Bounds on the spread of a 1π hole in fluoroacetylene

Fluoroacetylene, HCCF, is linear, in the order H–C–C′–F along z. It has C–H = 1.07 Å, C–C′ = 1.20 Å and C′–F = 1.28 Å. Ĥ is the Coulomb Hamiltonian of 10 electrons (12 more are frozen) in 9 orbitals: 1π⁴ 7σ² 2π⁴ of Hartree–Fock (RHF) in cc-pVDZ, and the span of their 4 most occupied MP2 natural virtuals. Its rounded integrals define a finite-basis problem, not the continuum one. Energies are in eV, with totals counted from E(RHF) = −175.656 Eh. The Fock levels are 1π −20.54 (88% on F), 7σ −19.50 (54% on C), 2π −11.26 (52% on C), 3π 9.19 (49% on C′), 8σ 15.47 and 9σ 20.61. Percentages are uncertified weights of orbitals on atoms and, below, of vectors in excitations i → a of the RHF determinant (only the largest are listed).

ψ is the lowest of 1386 ¹A₁ states (in C₂v). An electron is suddenly removed from 1π. Bound the probability F(t) that the ion is left less than t above ψ, from k Lanczos steps on the normalized hole state. Their diagonal and off-diagonal elements a_k and b_k are fixed by its first 2k energy moments (ψ comes from an untimed, verified diagonalization). Bounds are rounded outwards. Widths are taken from the printed bounds; other table entries, intermediate steps and diagnostics use unrounded values.

The 1π spin orbital has occupation 0.9988, and its hole spreads over 2212 ²B₂ states with mean a₁ = 20.558, against Koopmans' 20.54. The variance, b₁² = 6.074², is 50% 1π 2π → 3π, 35% 1π² → 3π and 4.2% 1π 7σ → 8σ. By Cantelli, F(13) ≤ 6.074²/(6.074² + 7.558²) ≈ 0.393 and F(37) ≥ 16.442²/(6.074² + 16.442²) ≈ 0.879.

With a₂ = 47.752 and b₂ = 12.268, the orthonormal polynomials at t = 25 are p₁ = 4.442/6.074 = 0.7313 and p₂ = (−22.752×0.7313 − 6.074)/12.268 = −1.8514. So a line at 25 can hold at most 1/(1 + 0.7313² + 1.8514²) ≈ 0.202. It does so when the Lanczos matrix is extended to 3×3 with the diagonal element 25 − 12.268×0.7313/(−1.8514) ≈ 29.8, which gives the rounded weights 0.7738 at 18.3, 0.2015 at 25 and 0.0247 at 54.8. By the Chebyshev–Markov–Stieltjes inequalities, its weight below t, without and with that line, encloses the true one: F(25) is in [0.773, 0.976]. No gap is needed.

The chain goes on with (a, b) = (65.4, 28.1), (80.6, 29.9), …, and 32 steps take 180 ms. The table bounds F(t), and its last row the most that any cell of a fine partition of the energy axis can hold:
t | k = 1 | k = 2 | k = 4 | k = 8 | k = 16 | k = 32
13 | [0, 0.393] | [0, 0.086] | [0, 0.010] | [0, 0.003] | [0, 0.002] | [0, 0.002]
17 | [0, 0.745] | [0, 0.437] | [0, 0.116] | [0, 0.050] | [0, 0.003] | [0, 0.002]
19 | [0, 0.939] | [0, 0.929] | [0, 0.925] | [0, 0.923] | [0, 0.848] | [0, 0.150]
21 | [0.005, 1] | [0.273, 0.972] | [0.716, 0.948] | [0.816, 0.940] | [0.922, 0.930] | [0.927, 0.928]
23 | [0.138, 1] | [0.624, 0.974] | [0.859, 0.951] | [0.891, 0.942] | [0.926, 0.931] | [0.927, 0.928]
25 | [0.348, 1] | [0.773, 0.976] | [0.894, 0.954] | [0.910, 0.945] | [0.926, 0.933] | [0.927, 0.929]
29 | [0.658, 1] | [0.876, 0.980] | [0.917, 0.962] | [0.922, 0.954] | [0.928, 0.943] | [0.933, 0.938]
37 | [0.879, 1] | [0.928, 0.989] | [0.932, 0.985] | [0.937, 0.981] | [0.945, 0.977] | [0.963, 0.975]
any one line | ≤ 1 | ≤ 0.97 | ≤ 0.95 | ≤ 0.94 | ≤ 0.93 | ≤ 0.93

Diagonalization (uncertified) finds the main lines 0.92 at 19.03 (88% 1π hole), 0.0057 at 26.44 (59% 2π² → 3π), 0.027 at 35.92 (58% 1π 2π → 3π) and 0.0068 at 52.25 (71% 1π² → 3π). The widest interval left, at t = 19, is 0.03 eV from the line at 19.03. By k = 32, at least 7% of the 1π hole is provably outside its strongest line.

For each hole, the same bounds on F at a window's two ends bound the weight in it:
hole | occupation | a₁ | b₁ | k | heaviest Ritz line | window | weight in it
1π | 0.999 | 20.56 | 6.07 | 32 | 0.924 at 19.03 | 17 to 21 | [0.926, 0.928]
7σ | 0.990 | 19.92 | 4.85 | 32 | 0.948 at 18.90 | 17 to 21 | [0.947, 0.949]
2π | 0.975 | 12.00 | 3.86 | 32 | 0.980 at 11.48 | 9 to 13 | [0.980, 0.981]